A copper complex with 13 nuclei, in a field

An electron spin 1/2 has H = 500 Sᶻ + Σ A S·I (model values, MHz) with 2 × ³¹P (I = 1/2, A = 20), 2 × ¹⁴N (I = 1, A = 15), 8 × ³⁵Cl (I = 3/2, A = 8) and 1 × ⁶³Cu (I = 3/2, A = −60). Bound the lowest energy E at M = Sᶻ + Σ Iᶻ = −12, 0 and 5.

Bounds are rounded outwards (lower ones down, upper ones up), and the pieces' minima and the coefficients in Hψ/ψ are rounded down. Gains and percentages come from the printed bounds.

A star of bonds has no sign problem, so by Perron–Frobenius each group's total spin K is maximal in the lowest state, K = (1, 2, 12, 3/2). Give each a piece A S·K + βSᶻ − μm, with m = Sᶻ + Kᶻ. These sum to H − μM if Σβ = 500 + 3μ, and then E ≥ μM + the sum of their minima. Their lower Breit–Rabi levels are −A/4 − μm − ½√(A²(K+½)² + 2Aβm + β²), or AK/2 ± β/2 − μm in the stretched states m = ±(K+½). With μ = 0, β = (171, 171, 158, 0) gives E ≥ −96.599 − 101.656 − 128.527 − 45.000 = −371.782 at every M.

Barta's bound is E ≥ min Hψ/ψ for any ψ > 0, with the off-diagonal elements made negative. View a group as 2K qubits with n up, and take ψ = Π zⁿ. To the diagonal energy, flip-flops add −Σ|A|z(2K − n)/2 with the electron up, and −Σ|A|n/(2z) with it down.

M = −12. The basis state Sᶻ = −1/2, Kᶻ = (1, 1, −12, −3/2) gives E ≤ −(500 + 20×1 + 15×1 − 8×12 + 60×3/2)/2 = −264.5. With μ = −7.34 the minima are:
  A = 20, β = 124, at m = 1/2: −5 + 3.67 − ½√(30² + 2480 + 124²) ≥ −69.807
  A = 15, β = 175, at m = −1/2: −3.75 − 3.67 − ½√(37.5² − 2625 + 175²) ≥ −93.162
  A = 8, β = 204, at m = −25/2 (stretched): 48 − 102 − 91.75 ≥ −145.750
  A = −60, β = −25.02, at m = −2 (stretched): −45 + 12.51 − 14.68 ≥ −47.170
So E ≥ −69.807 − 93.162 − 145.750 − 47.170 + 88.08 = −267.809. With z = (7.38, 6.06, 0.844, 1), Hψ/ψ is at least:
  electron up, Σn = 4: −278.424 + 83.8n₁ + 52.95n₂ + 7.376n₃, least at (0, 0, 1, 3): −271.048
  electron down, Σn = 5: −222 − 11.356n₁ − 8.738n₂ − 8.74n₃, least at (2, 0, 3, 0): −270.932
So E ≥ −271.048 by Barta. Diagonalizing 71 states certifies [−266.165, −266.164], with ⟨Kᶻ⟩ ≈ (0.93, 0.91, −11.86, −1.49).

M = 0. The basis state Sᶻ = −1/2, Kᶻ = (1, 2, −1, −3/2) gives E ≤ −(500 + 20×1 + 15×2 − 8×1 + 60×3/2)/2 = −316. With μ = −4 the minima are:
  A = 20, β = 84.3, at m = 1/2: −5 + 2 − ½√(30² + 1686 + 84.3²) ≥ −52.226
  A = 15, β = 76.7, at m = 3/2: −3.75 + 6 − ½√(37.5² + 3451.5 + 76.7²) ≥ −49.569
  A = 8, β = 341.6, at m = −3/2: −2 − 6 − ½√(100² − 8198.4 + 341.6²) ≥ −180.114
  A = −60, β = −14.6, at m = −1: 15 − 4 − ½√(120² − 1752 + 14.6²) ≥ −45.704
So E ≥ −52.226 − 49.569 − 180.114 − 45.704 = −327.613. With z = (5.5, 5.5, 5.5, 1), Hψ/ψ is at least:
  electron up, Σn = 16: −671 + 65n₁ + 48.75n₂ + 26n₃, least at (0, 0, 13, 3): −333
  electron down, Σn = 17: −222 − 11.819n₁ − 8.864n₂ − 4.728n₃, least at (2, 4, 11, 0): −333.102
So E ≥ −333.102 by Barta. Diagonalizing 120 states certifies [−322.100, −322.099], with ⟨Kᶻ⟩ ≈ (0.94, 1.82, −0.80, −1.47).

M = 5. The basis state Sᶻ = −1/2, Kᶻ = (1, 2, 4, −3/2) gives E ≤ −(500 + 20×1 + 15×2 + 8×4 + 60×3/2)/2 = −336. With μ = −3.6 the minima are:
  A = 20, β = 91, at m = 1/2: −5 + 1.8 − ½√(30² + 1820 + 91²) ≥ −55.643
  A = 15, β = 84, at m = 3/2: −3.75 + 5.4 − ½√(37.5² + 3780 + 84²) ≥ −53.673
  A = 8, β = 327.2, at m = 5/2: −2 + 9 − ½√(100² + 13088 + 327.2²) ≥ −173.381
  A = −60, β = −13, at m = −2 (stretched): −45 + 6.5 − 7.2 ≥ −45.700
So E ≥ −55.643 − 53.673 − 173.381 − 45.700 − 18 = −346.397. With z = (6.2, 6.2, 10, 1), Hψ/ψ is at least:
  electron up, Σn = 21: −1138 + 72n₁ + 54n₂ + 44n₃, least at (0, 0, 18, 3): −346
  electron down, Σn = 22: −222 − 11.613n₁ − 8.71n₂ − 4.4n₃, least at (2, 4, 16, 0): −350.466
So E ≥ −350.466 by Barta. Diagonalizing 120 states certifies [−341.2281, −341.2280], with ⟨Kᶻ⟩ ≈ (0.96, 1.88, 4.12, −1.48).

Each bound's distance from the upper end of E's enclosure, relative to that end's gain below the basis state. The last two bounds optimize a log ψ that is quadratic in the n's:
M | gain | pieces | Barta | quadratic, lower | quadratic, upper
−12 | 1.664 | 98.9% | 294% | −266.43 (16%) | −266.148 (0.96%)
0 | 6.099 | 90% | 180% | −323.14 (17%) | −322.087 (0.20%)
5 | 5.228 | 98.9% | 177% | −342.03 (15%) | −341.2184 (0.18%)